12 repelling beads joined by 11 springs into a tree

Classical beads a to l move in a plane. Each of the springs ab, bc, cd, cl, de, dg, dh, di, dj, dk, ef has the energy r²/2, and each of the 66 pairs of beads adds 1/r, r being their distance. Springs can cross. Enclose the lowest energy E₀.

Bounds are rounded outwards (lower ones down, upper ones up), the best c down, and energies in other dimensions up. Unless stated otherwise, gaps come from the printed bounds.

For any w > 0, 1/r ≥ m(w) − wr²/2 with m = (3/2)w^(1/3), and equality at w = 1/r³. Giving each pair a weight w leaves Σ m(w) plus a quadratic form in the positions, with the matrix Ω = L − L(w), where L is the springs' graph Laplacian and L(w) that of the weights. So Ω ⪰ 0 proves E₀ ≥ Σ m(w).

Equal weights. The degrees are 1, 2, 3, 7, 2, 1, 1, 1, 1, 1, 1, 1, and det(λ − L) = λ(λ − 1)⁴(λ⁷ − 18λ⁶ + 116λ⁵ − 348λ⁴ + 514λ³ − 360λ² + 112λ − 12). Its lowest nonzero root, 0.2248, must cover the eigenvalue 12w of L(w), so w = 0.01873 (rounded down) and E₀ ≥ 26.29.

Paths. There are 11, 26, 20, 8, 1 pairs at graph distances D = 1, 2, 3, 4, 5. Try w = c/D³. By Cauchy–Schwarz a pair's r² is at most D times the sum of r² along a shortest path, so it loads each spring there by c/D², shared equally among such paths. The loads, divided by c, are
cd: 1 + 8/4 + 14/9 + 8/16 + 1/25 = 5.0956
de: 1 + 7/4 + 8/9 + 3/16 + 1/25 = 3.8664
bc: 1 + 3/4 + 8/9 + 7/16 + 1/25 = 3.1164
dg dh di dj dk: 1 + 6/4 + 3/9 + 1/16 = 2.8958
cl: 1 + 2/4 + 7/9 + 1/16 = 2.3403
ef: 1 + 1/4 + 6/9 + 2/16 + 1/25 = 2.0817
ab: 1 + 1/4 + 2/9 + 6/16 + 1/25 = 1.8872
Loads up to 1 keep Ω ⪰ 0, so c ≈ 0.1962. The unrounded c gives m ≈ 0.8717, 0.4358, 0.2906, 0.2179, 0.1743 and E₀ ≥ 28.64. Testing Ω directly allows c = 0.3159, for 33.57.

Free weights. E is convex in the Gram matrix of the beads, so its minimum in 11 dimensions is easy to find, and its unrounded distances give the best w, here rounded down.
pairs | D | r | w | m | r in 2D
ab | 1 | 1.201 | 0.577 | 1.2488 | 1.20
bc | 1 | 1.542 | 0.272 | 0.9719 | 1.56
cd | 1 | 2.110 | 0.106 | 0.7099 | 2.34
cl | 1 | 1.267 | 0.492 | 1.1842 | 1.28
de | 1 | 1.783 | 0.176 | 0.8406 | 1.99
dg dh di dj dk | 1 | 1.448 | 0.329 | 1.0355 | 1.25–1.62
ef | 1 | 1.247 | 0.515 | 1.2023 | 1.26
ac | 2 | 2.741 | 0.0485 | 0.5470 | 2.76
bd | 2 | 3.515 | 0.023 | 0.4266 | 3.76
bl | 2 | 1.927 | 0.139 | 0.7770 | 1.86
ce | 2 | 3.388 | 0.0257 | 0.4427 | 4.26
cg ch ci cj ck | 2 | 2.787 | 0.0461 | 0.5378 | 1.78–3.59
df | 2 | 3.029 | 0.0359 | 0.4948 | 3.26
dl | 2 | 3.030 | 0.0359 | 0.4948 | 3.30
eg eh ei ej ek | 2 | 2.412 | 0.0712 | 0.6217 | 1.48–3.15
gh gi gj gk hi hj hk ij ik jk | 2 | 2.175 | 0.0971 | 0.6894 | 1.28–2.93
ad | 3 | 4.685 | 0.00972 | 0.3201 | 4.94
al | 3 | 2.910 | 0.0405 | 0.5151 | 2.83
be | 3 | 4.733 | 0.00943 | 0.3169 | 5.74
bg bh bi bj bk | 3 | 4.036 | 0.0152 | 0.3716 | 2.85–4.88
cf | 3 | 4.510 | 0.0108 | 0.3316 | 5.51
el | 3 | 4.103 | 0.0144 | 0.3649 | 5.03
fg fh fi fj fk | 3 | 3.486 | 0.0236 | 0.4303 | 2.56–4.40
gl hl il jl kl | 3 | 3.618 | 0.0211 | 0.4145 | 2.37–4.63
ae | 4 | 5.863 | 0.00496 | 0.2558 | 6.92
ag ah ai aj ak | 4 | 5.136 | 0.00737 | 0.2919 | 3.94–5.98
bf | 4 | 5.786 | 0.00516 | 0.2592 | 7.00
fl | 4 | 5.119 | 0.00745 | 0.2930 | 6.21
af | 5 | 6.870 | 0.00308 | 0.2182 | 8.19
Ω has the diagonal 0.279, 0.898, 1.815, 4.968, 0.899, 0.305, 0.098, 0.098, 0.098, 0.098, 0.098, 0.165, and exact elimination finds only the positive pivots 0.279, 0.258, 0.145, 0.557, 0.497, 0.0006, 0.0008, 0.0007, 0.0007, 0.0006, 0.0004. So E₀ ≥ 37.62. Weights of 14 digits (0.02 s) give 37.64, and with the best of 150 descents in 2D,
37.64 ≤ E₀ ≤ 39.38.

Relative to the upper bound, the gap is 33% with equal weights, 27% with paths, 15% with the best c and 4.4% with free weights. The relaxed optimum spans 7 dimensions (numerically), with Σx² = 44.1, 7.53, 2.66, 2.37, 2.37, 2.37, 2.37 along its principal axes. The trial has Σx² = 63.2, 9.81. Of the gap, from unrounded values, 0.5% is the quadratic form Ω, and the tangents lose 99.5%, led by the rows of gh (38.5%), eg (17.8%) and cg (13.0%). The best energies found in 1D (50.81) and in 3D (38.16) obey the same bound.